Carrying a lower bound's operators from one geometry to the next: 4 electrons in 4 orbitals of acrolein with its C1–C2 bond stretched to 3.30 Å

Acrolein (C₃H₄O, SMILES C=CC=O, with its heavy atoms numbered from the left), with its C1–C2 bond stretched from 1.33 to 3.30 Å. It lies in the xy plane. Bond lengths in Å: C2–C3 1.46. We keep 4 electrons in 4 localized RHF/6-31G* orbitals, and freeze the other 26. Filled in the mean field: 1 = sp(C1), 2 = πz(C2–C3). Empty: 3 = pz(C1), 4 = p(C2).

Let a_p and b_p remove an up and a down electron from orbital p, and E_pq = a_p†a_q + b_p†b_q. Then H = Σ h_pq E_pq + ½ Σ (pq|rs) (E_pq E_rs − δ_qr E_ps) is defined by these rounded integrals, with h_pq = h_qp and (pq|rs) = (qp|rs) = (rs|pq). Any others are set to zero. That can drop small repulsion integrals, apart from their mean field, which we add to h. With that and the rounding, this H is only a model of the active space. Energies are in millihartree.
h11 = −1430, h22 = −1227, h33 = −1207, h44 = −1247, h14 = 9, h23 = −2
(11|11) = 617, (11|22) = 180, (11|33) = 526, (11|44) = 222, (22|22) = 502, (22|33) = 150, (22|44) = 489, (33|33) = 608, (33|44) = 180, (44|44) = 620
(13|13) = 63, (14|14) = 16, (24|24) = 26
(11|14) = 59, (11|23) = 6, (22|14) = −36, (22|23) = −9, (33|14) = 55, (33|23) = 7, (44|14) = −46, (44|23) = −8
(12|13) = 2, (12|24) = −3, (13|34) = 9, (14|23) = 2

E₀ is the lowest energy of this finite-basis H for 4 electrons with total spin 0. ⟨H⟩ is linear in the moments γ_pq = ⟨E_pq⟩ and Γ(pq|rs) = ⟨E_pq E_rs⟩ − δ_qr γ_ps, the spin-free one- and two-electron reduced density matrices (RDMs). As H is real, we can take the state to be real, with γ_pq = γ_qp and Γ(pq|rs) = Γ(rs|pq) = Γ(qp|sr). Minimizing ⟨H⟩ over all values of the moments that meet a chosen set of necessary conditions is a semidefinite program, and gives a lower bound (the variational 2-RDM method, or bootstrap).

Our operators are the excitations E_pq, the triplet excitations M_pq = √6 b_p†a_q, the singlet pairs S_pq = b_q a_p + b_p a_q, the triplet pairs T_pq = √6 a_q a_p, the hole pairs S† and T†, and c_p = √2 a_p and c†. The square roots only clear fractions. Averaging a state over all directions of its spin leaves γ and Γ unchanged, so we always do so, for trial states too. Then γ and Γ determine the averages of our operators' products, through ⟨a_p†a_q⟩ = γ_pq/2, ⟨a_p†b_r†b_s a_q⟩ = [2Γ(pq|rs) + Γ(ps|rq)]/6 and ⟨a_p†a_r†a_s a_q⟩ = [Γ(pq|rs) − Γ(ps|rq)]/6, and the same with a and b exchanged.

The N-representability conditions that we impose are:
- Sum rules, two for the number of electrons and one for the total spin: Σ γ_pp = 4, Σ_r Γ(pq|rr) = 3γ_pq and Σ_r Γ(pr|rq) = 0.
- The square O†O has ⟨O†O⟩ ≥ 0 for every real combination O of the operators in a chosen basis, so that their moment matrix ⟨A†B⟩ is positive semidefinite. It has a block for each type of operator, and the constant 1 counts as type E. Complete blocks give the P (S, T), Q (S†, T†) and G (E, M) conditions.

For a cubic operator O, the three-body terms cancel in the anticommutator {O†, O} = O†O + OO†, which we take as its square. So ⟨{O†, O}⟩ ≥ 0 is one more condition on the same moments (Erdahl). Cubic operators in the basis get blocks of their own, with entries ⟨{A†, B}⟩. The blocks Ec and Ma hold the products E_pq c_r (spin 1/2) and M_pq a_r (spin 3/2), and if complete they give the T2 condition. Sc and Ta hold S_pq c_r (spin 1/2) and T_pq a_r (spin 3/2), and give T1. Not all are independent, as S_pq c_r + S_qr c_p + S_rp c_q = 0.

This H is small enough to diagonalize, so we do that first. To make a trial state, we take the main kets of the exact lowest state, and optimize and round their amplitudes. This trial state, which we don't normalize, gives an upper bound. In its kets, pq creates the singlet pair a_p†b_q† + a_q†b_p†, and pp creates a_p†b_p†.
ψ = 200|11 22⟩ − 75|14 23⟩ − 37|22 33⟩ − 35|13 24⟩ + 33|11 23⟩ − 24|11 44⟩ − 5|23 44⟩ + 5|33 44⟩ − 4|14 22⟩ − 2|22 44⟩
Its energy is U ≈ −3492.638, and its correlation energy, counted from its first ket, is 17.6. The orbitals hold 1.68, 1.67, 0.36 and 0.30 electrons, each rounded separately. By the gap we mean U minus the lower bound, and by a gain or loss a rise or fall of the lower bound. We also use E₀ to judge our progress and decide when to stop.

We start with every linear and quadratic operator in the basis. The bound is then −3496.32.

At each step we look for single operators or small groups that would rule out the current minimizer, and shortlist them, mainly by cheap estimates that use ψ. We try each candidate by solving again, and keep the one that raises the bound most per operator. Those that we show or work through are picked afterwards: the winner, and a sample that favours large gains and violations. Choices are made before rounding, and ties or very near ties are broken arbitrarily. Gains, losses and computed bounds follow from the rounded gaps, so a very small gain or loss shows as zero. Moments, matrix entries, weights and other diagnostics are each rounded from unrounded values, so they can disagree in the last digits, or show as zero when small. Numbers are computed in floating point unless they are called proved. Proved bounds are rounded outwards, and the windows between them come from the printed numbers, as do percentages. By the minimizer we mean the optimal moments, taken near their analytic centre if they aren't unique.

The dual solution is a certificate: it writes ⟨H⟩ as the bound plus nonnegative terms, such as weighted squares. A term's slack is its value in ψ, so the slacks add up to the gap and show where the bound, or ψ, falls short. In a tight certificate, an operator's square can therefore have a large weight only if the operator nearly annihilates ψ. A certificate's split into squares isn't unique, so squares that we quote in different places can come from different splits. If a square averages to −v at the minimizer, forcing it up to zero should raise the bound by about kv²/2, where k is its stiffness. A new operator often gains more than that, since it allows other squares too. One extra solve gives the stiffness of every square: 1/k = gᵀ(∇²Φ)⁻¹g, where g is the gradient of that average with respect to the independent moments, and Φ = −μ Σ log det is the interior-point solver's barrier, summed over the blocks and scalar inequalities, at the central path's point with μ = gap/200.

Step 1. The gap is 3.68. We try 22 candidates, and show 7.
Slack in each block or other part of the certificate, leaving out any that rounds to zero: E 1.81, M 0.31, S 0.29, S† 1.27.
Terms with most slack, taking at most one from each block: the square of E33 + 0.81 E11 + 0.22 E22 − 2.07 + … with weight 218 has 1.2; the square of S11† + 0.22 S22† + 0.22 S33† + 0.15 S14† + … with weight 39 has 1.1.
add | lowest eigenvector of the enlarged matrix | eigenvalue −v | eigenvector's square in ψ | k | kv²/2 | gain
E41c1, E43c3 | E43c3 + 0.2 E41c1 | −0.058 | 0.020 | 1400 | 2.4 | 1.22
M13a4, M31a4 | M31a4 − 0.2 M13a4 | −0.11 | 0.054 | 280 | 1.7 | 0.83
M32a4 | M32a4 | −0.067 | 0.0020 | 240 | 0.54 | 0.70
S11c4, S33c1 | 0.8 S33c1 + 0.6 S11c4 | −0.20 | 0.074 | 25 | 0.50 | 0.95
S22c4, S44c1 | 0.8 S22c4 − 0.6 S44c1 | −0.19 | 0.076 | 22 | 0.40 | 0.76
S33c1 | S33c1 | −0.090 | 0.0026 | 140 | 0.57 | 0.70
S33c1, S44c1 | 0.8 S33c1 − 0.6 S44c1 | −0.16 | 0.070 | 84 | 1.1 | 1.30
We keep M32a4, which takes two electrons from πz(C2–C3) and p(C2) and puts one into pz(C1).

Step 2. The gap is 2.977. We try 23 candidates, and show 6.
add | eigenvector | −v | in ψ | k | kv²/2 | gain
E13c4, E31c4 | E31c4 + 0.2 E13c4 | −0.086 | 0.038 | 530 | 2.0 | 0.847
M42a3 | 0.7 M32a4 + 0.7 M42a3 | −0.061 | 0.087 | 290 | 0.54 | 0.595
S11c2, S33c2 | S33c2 + 0.2 S11c2 | −0.16 | 0.072 | 170 | 2.2 | 0.806
S11c4, S33c4 | S11c4 + 0.2 S33c4 | −0.17 | 0.067 | 160 | 2.3 | 0.875
S13c4 | S13c4 | −0.0072 | 0.0022 | 3600 | 0.093 | 0.088
S24c1 | S24c1 | −0.0060 | 0.0022 | 2000 | 0.036 | 0.047
We keep M42a3, which takes two electrons from πz(C2–C3) and pz(C1) and puts one into p(C2). The new certificate has M42a3 in the square of M32a4 + 0.47 M42a3, with weight 19.

Step 3. The gap is 2.382. We try 23 candidates, and show 8.
Slack by part: E 0.68, M 0.32, S 0.48, S† 0.18, T 0.01, T† 0.01, Ma 0.70.
Terms with most slack: the square of M32a4 + 0.47 M42a3 with weight 19 has 0.7; the square of E11 + 0.9 E33 + 0.28 E14 − 1.85 + … with weight 260 has 0.5; the square of M24 + 0.95 M13 + 0.45 M21 − 0.44 M43 + … with weight 0.85 has 0.28.
add | eigenvector | −v | in ψ | k | kv²/2 | gain
E13c4, E31c4 | E31c4 + 0.2 E13c4 | −0.083 | 0.038 | 350 | 1.2 | 0.548
M12a3, M31a2 | M12a3 + 0.2 M31a2 − 0.09 M42a3 − 0.05 M32a4 | −0.13 | 0.051 | 160 | 1.4 | 0.965
M23a4 | M42a3 + 0.2 M32a4 + 0.1 M23a4 | −0.076 | 0.12 | 140 | 0.40 | 0.409
M31a2 | M32a4 + 0.2 M42a3 − 0.07 M31a2 | −0.018 | 0.015 | 1100 | 0.18 | 0.250
M31a3 | M42a3 − 0.2 M32a4 − 0.1 M31a3 | −0.018 | 0.10 | 150 | 0.024 | 0.026
M33a4 | 0.9 M42a3 − 0.3 M32a4 + 0.2 M33a4 | −0.020 | 0.15 | 170 | 0.034 | 0.023
S11c2, S33c2 | S33c2 + 0.2 S11c2 | −0.16 | 0.073 | 98 | 1.3 | 0.546
S11c4, S33c4 | S11c4 + 0.2 S33c4 | −0.17 | 0.067 | 95 | 1.4 | 0.620
We keep M12a3 and M31a2. To see why M12a3 and M31a2 go together, note that M12a3|22 33⟩ = M31a2|11 22⟩. These kets have amplitudes −37 and 200 in ψ, so they cancel in M12a3 + 0.18 M31a2. Its square averages to 0.053 in ψ, against 0.19 for M12a3 alone. The new certificate has M31a2 in the square of M32a4 − 0.97 M12a3 − 0.22 M31a2 + 0.22 M42a3, with weight 6.4, and its cross terms with M31a2 supply −2.8 of the coefficient −6 of Γ(12|24) in ⟨H⟩.

With 4 operators added, the gap is 1.417. We stop here, because the gap is small enough. Complete blocks would leave 0.065. We try removing each cubic operator in turn, but drop none.

The sum-of-squares certificate for the conditions that we chose, rounded to rational numbers and verified in exact arithmetic, proves E₀ ≥ −3494.055. These are some of its main squares:
weight | operator | slack
272 | E11 + 0.99 E33 + 0.29 E14 − 1.99 + … | 0.25
34 | S11† + 0.19 S33† + 0.14 S14† + 0.04 S23† + … | 0.14
29 | M32a4 + 0.16 M42a3 − 0.05 M31a2 − 0.04 M12a3 | 0.13
7.0 | M12a3 + 0.19 M31a2 − 0.06 M42a3 | 0.37
The sum E11 + E33 counts the electrons in sp(C1) and pz(C1) together, and that number fluctuates much less than its parts: its variance is 0.036 in ψ, against 0.27 for E11 alone.
Note that S11†|22 33⟩ = S33†|11 22⟩. These kets have amplitudes −37 and 200 in ψ, so they cancel in S11† + 0.18 S33†. Its square averages to 0.0037 in ψ, against 0.095 for S11† alone.
Note that M32a4|14 22⟩ = −M31a2|11 22⟩. These kets have amplitudes −4 and 200 in ψ, so they cancel in M32a4 − 0.02 M31a2. Its square averages to 0.00043 in ψ, against 0.0020 for M32a4 alone.

With the trial state, we have proved −3494.055 ≤ E₀ ≤ −3492.637, a window of 1.418, or 8.1% of ψ's correlation energy. Our earlier diagonalization gave E₀ ≈ −3492.669, so the lower bound is off by 1.386 and the upper by 0.032.

The next geometry: one C=C bond of acrolein with its C1–C2 bond stretched to 1.85 Å. The orbitals are now 1 = σ(C1–C2), 2 = π(C1–C2), 3 = σ*(C1–C2), 4 = π*(C1–C2). We number each geometry's orbitals to match the last as well as we can, by their names, integrals and mean-field density, and carry each operator over by those numbers. H now has these integrals:
h11 = −1992, h22 = −1509, h33 = −1457, h44 = −1425, h13 = 39, h24 = 17
(11|11) = 592, (11|22) = 410, (11|33) = 565, (11|44) = 439, (22|22) = 382, (22|33) = 420, (22|44) = 392, (33|33) = 587, (33|44) = 457, (44|44) = 453
(12|12) = 38, (13|13) = 157, (14|14) = 21, (23|23) = 20, (24|24) = 135, (34|34) = 31
(11|13) = 9, (11|24) = 10, (22|13) = −26, (22|24) = −32, (33|13) = −18, (33|24) = −12, (44|13) = 26, (44|24) = 31
(12|14) = 5, (12|23) = −4, (12|34) = 30, (13|24) = 112, (14|23) = 20, (14|34) = 7, (23|34) = −2

As before, we first diagonalize H and make a trial state:
ψ = 500|11 22⟩ − 140|11 44⟩ − 59|22 33⟩ + 35|11 24⟩ + 28|33 44⟩ + 27|12 34⟩ − 20|13 24⟩ − 13|13 22⟩ − 10|11 33⟩ − 9|22 44⟩ + 8|13 44⟩ − 4|24 33⟩
Its energy is U ≈ −4551.564, and its correlation energy, counted from its first ket, is 88. The orbitals hold 1.94, 1.82, 0.06 and 0.18 electrons.

With the same 4 cubic operators, the bound is −4555.20 and the gap is 3.64. This is what removing some of them would lose, for the last H and for this one:
operator | loss before | loss now
M12a3 | 0.715 | 0.00
M31a2 | 0.888 | 0.00
M32a4 | 1.327 | 0.04
M42a3 | 0.298 | 0.04

Step 1. The gap is 3.64. We try 29 candidates, and show 10.
Terms with most slack: the square of E13 + 0.92 E24 + 0.4 E42 + 0.31 + … with weight 147 has 1.3.
add | eigenvector | −v | in ψ | k | kv²/2 | gain
E32c4, E34c4 | E32c4 + 0.2 E34c4 | −0.015 | 0.0044 | 4500 | 0.51 | 0.46
M21a2, M21a4 | 0.9 M21a2 + 0.2 M32a4 + 0.2 M21a4 − 0.2 M42a3 | −0.025 | 0.0037 | 1700 | 0.53 | 1.02
M21a2, M21a4, M31a3 | 0.9 M21a2 − 0.4 M31a3 + 0.2 M21a4 + 0.2 M32a4 + … | −0.029 | 0.0026 | 1800 | 0.76 | 1.44
M31a3 | 0.9 M31a3 + 0.3 M32a4 − 0.2 M42a3 | −0.0071 | 0.0039 | 9200 | 0.23 | 0.37
S14c3 | S14c3 | −0.0061 | 0.0023 | 1700 | 0.03 | 0.04
S22c3, S23c4 | S23c4 + 0.1 S22c3 | −0.017 | 0.0019 | 4300 | 0.62 | 0.65
S23c1 | S23c1 | −0.011 | 0.0023 | 3400 | 0.21 | 0.24
S23c4 | S23c4 | −0.0085 | 0.0094 | 3000 | 0.11 | 0.14
S23c4, S44c3 | S23c4 − 0.04 S44c3 | −0.017 | 0.0009 | 4100 | 0.59 | 0.70
S44c2 | S44c2 | −0.0025 | 0.0051 | 2100 | 0.01 | 0.01
We keep M21a2 and M21a4.

Step 2. The gap is 2.622. We try 26 candidates, and show 9.
Terms with most slack: the square of E13 + 0.39 E24 + 0.24 E42 + 0.17 E31 + … with weight 309 has 0.9; the square of M21a2 + 0.24 M21a4 + 0.23 M32a4 − 0.15 M42a3 with weight 65 has 0.26; the square of S34 + 0.14 S12 + 0.09 S14 + 0.03 S23 with weight 94 has 0.25.
add | eigenvector | −v | in ψ | k | kv²/2 | gain
E14c2 | E14c2 | −0.0012 | 0.012 | 3200 | 0.002 | 0.002
E32c2, E32c4 | E32c4 − 0.08 E32c2 | −0.013 | 0.0038 | 4600 | 0.39 | 0.261
M21a3 | M21a3 + 0.03 M12a3 + … | −0.0024 | 0.00068 | 6400 | 0.018 | 0.013
M31a3 | 0.8 M31a3 − 0.6 M21a2 − 0.1 M21a4 + 0.09 M32a4 + … | −0.016 | 0.0017 | 2200 | 0.28 | 0.423
M41a2 | 0.9 M21a2 − 0.2 M21a4 − 0.2 M42a3 + 0.1 M41a2 + … | −0.015 | 0.0061 | 2400 | 0.27 | 0.430
M41a4 | 0.9 M21a2 + 0.5 M41a4 − 0.1 M32a4 + 0.08 M21a4 + … | −0.0064 | 0.00055 | 16000 | 0.33 | 0.423
S11c3 | S11c3 | −0.0013 | 0.0051 | 3100 | 0.003 | 0.003
S23c4 | S23c4 | −0.0018 | 0.0094 | 4500 | 0.007 | 0.008
S23c4, S44c3 | S23c4 − 0.04 S44c3 | −0.014 | 0.0013 | 5100 | 0.50 | 0.349
We keep M41a2, which takes two electrons from σ(C1–C2) and π(C1–C2) and puts one into π*(C1–C2). Note that M21a2|11 24⟩ = −M41a2|11 22⟩. These kets have amplitudes 35 and 500 in ψ, so they cancel in M21a2 + 0.07 M41a2. Its square averages to 0.016 in ψ, against 0.043 for M21a2 alone. The new certificate has M41a2 in the square of M21a2 + 0.49 M32a4 − 0.14 M42a3 + 0.06 M41a2 + …, with weight 66, and its cross terms with M41a2 supply −23 of the coefficient −64 of Γ(22|24) in ⟨H⟩.

Step 3. The gap is 2.192. We try 25 candidates, and show 8.
add | eigenvector | −v | in ψ | k | kv²/2 | gain
E23c1 | E23c1 | −0.012 | 0.0049 | 2400 | 0.17 | 0.110
E32c4 | E32c4 | −0.0021 | 0.012 | 3200 | 0.007 | 0.014
M12a4 | 0.8 M12a4 + 0.6 M21a2 + 0.2 M21a4 − 0.09 M42a3 + … | −0.013 | 0.0012 | 1200 | 0.10 | 0.076
M21a3 | M21a3 + … | −0.0047 | 0.00069 | 4500 | 0.050 | 0.029
M31a3 | 0.8 M31a3 − 0.6 M21a2 − 0.08 M42a3 + 0.08 M32a4 + … | −0.020 | 0.0008 | 1600 | 0.32 | 0.407
M41a4 | 0.9 M21a2 + 0.5 M41a4 − 0.1 M32a4 + 0.05 M42a3 + … | −0.0077 | 0.00022 | 12000 | 0.36 | 0.407
S14c3 | S14c3 | −0.013 | 0.0023 | 1700 | 0.14 | 0.117
S22c3, S23c4 | S23c4 + 0.1 S22c3 | −0.011 | 0.0019 | 4000 | 0.24 | 0.164
We keep M31a3, which takes two electrons from σ(C1–C2) and σ*(C1–C2) and puts one into σ*(C1–C2).

Step 4. The gap is 1.785. We try 23 candidates, and show 10.
Terms with most slack: the square of E13 + 0.38 E24 + 0.24 E42 + 0.17 E31 + … with weight 317 has 0.73; the square of S34 + 0.14 S12 − 0.12 S23 + 0.08 S14 with weight 86 has 0.22.
(a) The minimizer has Γ(12|14) = −0.004 (0.003 in ψ; coefficient 10 in ⟨H⟩, counting every term with this moment) and Γ(11|44) = 0.325 (0.318 in ψ). For A = M12a4, B = M21a2 and C = M21a4,
⟨{A†, A}⟩ = 3γ11 − 2Γ(11|22) − 2Γ(11|44) − Γ(12|21) − Γ(14|41) + Γ(22|44) − Γ(24|42) = 0.0065
⟨{A†, B}⟩ = 3Γ(12|14) = −0.0107, ⟨{B†, B}⟩ = 3γ22 − Γ(11|22) − 2Γ(12|21) − 3Γ(22|22) = 0.049
⟨{A†, C}⟩ = −3Γ(12|12) = −0.020, ⟨{B†, C}⟩ = Γ(11|24) − Γ(12|41) − 3Γ(22|24) = −0.125, ⟨{C†, C}⟩ = 3γ22 − 2Γ(11|22) + Γ(11|44) − Γ(12|21) − Γ(14|41) − 2Γ(22|44) − Γ(24|42) = 0.52
So O = A + 0.7B + 0.2C has ⟨{O†, O}⟩ = −0.0067, against 0.0067 in ψ.
Adding M12a4 would give the enlarged matrix the lowest eigenvalue −0.011, whose eigenvector's square has stiffness 1900, which suggests a gain of 0.11. It gains 0.087.
(b) The minimizer has Γ(13|42) = 0.096 (0.087 in ψ; coefficient 224 in ⟨H⟩) and Γ(14|23) = 0.003 (−0.028 in ψ; coefficient 40 in ⟨H⟩). For A = M22a3, B = M21a4, C = M42a3 and D = M41a2,
⟨{A†, A}⟩ = 3γ22 − 3Γ(22|22) − Γ(22|33) − 2Γ(23|32) = 0.1116
⟨{A†, B}⟩ = Γ(12|43) − Γ(13|42) = −0.1956, ⟨{B†, B}⟩ = 3γ22 − 2Γ(11|22) + Γ(11|44) − Γ(12|21) − Γ(14|41) − 2Γ(22|44) − Γ(24|42) = 0.520
⟨{A†, C}⟩ = 3γ24 − 3Γ(22|24) − Γ(23|34) − 2Γ(24|33) = −0.139, ⟨{B†, C}⟩ = 0, ⟨{C†, C}⟩ = 3γ44 + Γ(22|33) − 2Γ(22|44) − Γ(23|32) − Γ(24|42) − 2Γ(33|44) − Γ(34|43) = 0.520
⟨{A†, D}⟩ = 2Γ(13|24) + Γ(14|23) = −0.518, ⟨{B†, D}⟩ = −3Γ(24|24) = 1.556, ⟨{C†, D}⟩ = Γ(12|23) − Γ(13|22) + 2Γ(13|44) + Γ(14|43) = 0.10, ⟨{D†, D}⟩ = 3γ44 + Γ(11|22) − 2Γ(11|44) − Γ(12|21) − Γ(14|41) − 2Γ(22|44) − Γ(24|42) = 5.30
So O = A + 0.7B + 0.3C − 0.1D has ⟨{O†, O}⟩ = −0.011, against 0.0032 in ψ.
Adding M22a3 would give eigenvalue −0.011 and stiffness 2400, so we expect 0.15. It gains 0.346.
Gains from other candidates: M12a4, M41a4 and M43a4 → 0.256; M23a4 → 0.344; S11c3, S22c3 and S23c4 → 0.072; S12c3 and S14c3 → 0.025; S13c2, S14c3 and S34c1 → 0.030; S14c2 and S44c1 → 0.028; S14c3 → 0.007; S14c3 and S22c4 → 0.021.
We keep M22a3, which takes two electrons from π(C1–C2) and σ*(C1–C2) and puts one into π(C1–C2). The new certificate has M22a3 in the square of M22a3 + 0.74 M21a4 − 0.5 M31a3 + 0.48 M42a3 + …, with weight 29, and its cross terms with M22a3 supply 43 of the coefficient 60 of Γ(12|43) in ⟨H⟩.

With 5 operators added, the gap is 1.439. We stop here, because the gap is small enough. Complete blocks would leave 0.380. We try removing each cubic operator in turn, and drop M12a3 and M31a2, which add little. The gap is then 1.439.

The sum-of-squares certificate for the conditions that we chose, rounded to rational numbers and verified in exact arithmetic, proves E₀ ≥ −4553.004. These are some of its main squares:
weight | operator | slack
318 | E13 + 0.4 E24 + 0.24 E42 + 0.21 + … | 0.76
105 | M32a4 + 0.17 M21a2 + 0.15 M31a3 + … | 0.001
39 | M21a2 − 0.54 M31a3 − 0.35 M22a3 − 0.23 M21a4 + … | 0.02
24 | M22a3 − 0.91 M31a3 + 0.76 M21a4 + 0.48 M42a3 + … | 0.02
Note that E13|13 24⟩ = 2 E42|11 22⟩ and E13|12 34⟩ = −E42|11 22⟩. In ψ, |13 24⟩, |12 34⟩ and |11 22⟩ have amplitudes −20, 27 and 500, so they cancel in E13 + 0.13 E42. Its square averages to 0.033 in ψ, against 0.065 for E13 alone.

With the trial state, we have proved −4553.004 ≤ E₀ ≤ −4551.564, a window of 1.440, or 1.6% of ψ's correlation energy. Our earlier diagonalization gave E₀ ≈ −4551.568, so the lower bound is off by 1.436 and the upper by 0.004.

The next geometry: one C=C bond of acrolein. H now has these integrals:
h11 = −2641, h22 = −1824, h33 = −1298, h44 = −1566, h13 = 19, h24 = 14
(11|11) = 774, (11|22) = 512, (11|33) = 688, (11|44) = 520, (22|22) = 443, (22|33) = 492, (22|44) = 457, (33|33) = 670, (33|44) = 526, (44|44) = 501
(12|12) = 64, (13|13) = 143, (14|14) = 24, (23|23) = 27, (24|24) = 131, (34|34) = 41
(11|13) = −2, (22|13) = −9, (22|24) = −12, (33|13) = −6, (33|24) = −4, (44|13) = 4, (44|24) = 5
(12|14) = 2, (12|23) = −2, (12|34) = 46, (13|24) = 104, (14|23) = 25, (14|34) = 2

As before, we first diagonalize H and make a trial state:
ψ = 1000|11 22⟩ − 167|11 44⟩ − 51|22 33⟩ − 28|13 24⟩ + 22|12 34⟩ + 14|33 44⟩ − 13|11 33⟩ − 12|22 44⟩ + 7|11 24⟩ + 2|13 44⟩
Its energy is U ≈ −5838.987, and its correlation energy, counted from its first ket, is 46. The orbitals hold 1.99, 1.94, 0.01 and 0.06 electrons.

With the same 7 cubic operators, the bound is −5839.251 and the gap is 0.264. This is what removing some of them would lose, for the last H and for this one:
operator | loss before | loss now
M21a2 | 1.282 | 0.345
M21a4 | 0.314 | 0.158
M22a3 | 0.346 | 0.157
M31a3 | 0.738 | 0.270
M32a4 | 1.076 | 0.354
M41a2 | 0.714 | 0.158
M42a3 | 0.462 | 0.029

We add nothing here, because the gap is small enough. Complete blocks would leave 0.018. We try removing each cubic operator in turn, but drop none.

The sum-of-squares certificate for the conditions that we chose, rounded to rational numbers and verified in exact arithmetic, proves E₀ ≥ −5839.252. These are some of its main squares:
weight | operator | slack
607 | E13 + 0.27 E24 + 0.13 E42 + 0.07 E31 + … | 0.164
224 | M32a4 + 0.22 M31a3 + 0.2 M21a2 + … | 0.001
84 | M31a3 − 0.86 M21a2 − 0.03 M21a4 − 0.03 M22a3 + … | 0.002
54 | M22a3 + 0.98 M21a4 − 0.11 M41a2 − 0.07 M21a2 + … | 0.004
Since M32a4 takes an electron from the nearly empty π*(C1–C2), and its adjoint takes an electron from the nearly empty σ*(C1–C2), both nearly annihilate ψ, and its square averages to only 0.0018 there.

With the trial state, we have proved −5839.252 ≤ E₀ ≤ −5838.987, a window of 0.265, or 0.58% of ψ's correlation energy. Our earlier diagonalization gave E₀ ≈ −5839.003, so the lower bound is off by 0.249 and the upper by 0.016.

Here is a summary, with the gap that each H has if we give it the final basis, or complete blocks:
C1–C2 in Å | gap at first | added | dropped | kept | gap then | with the final basis | with complete blocks
3.3 | 3.68 | 4 | 0 | 4 | 1.417 | 1.923 | 0.065
1.85 | 3.64 | 5 | 2 | 7 | 1.439 | 1.439 | 0.380
1.33 | 0.264 | 0 | 0 | 7 | 0.264 | 0.264 | 0.018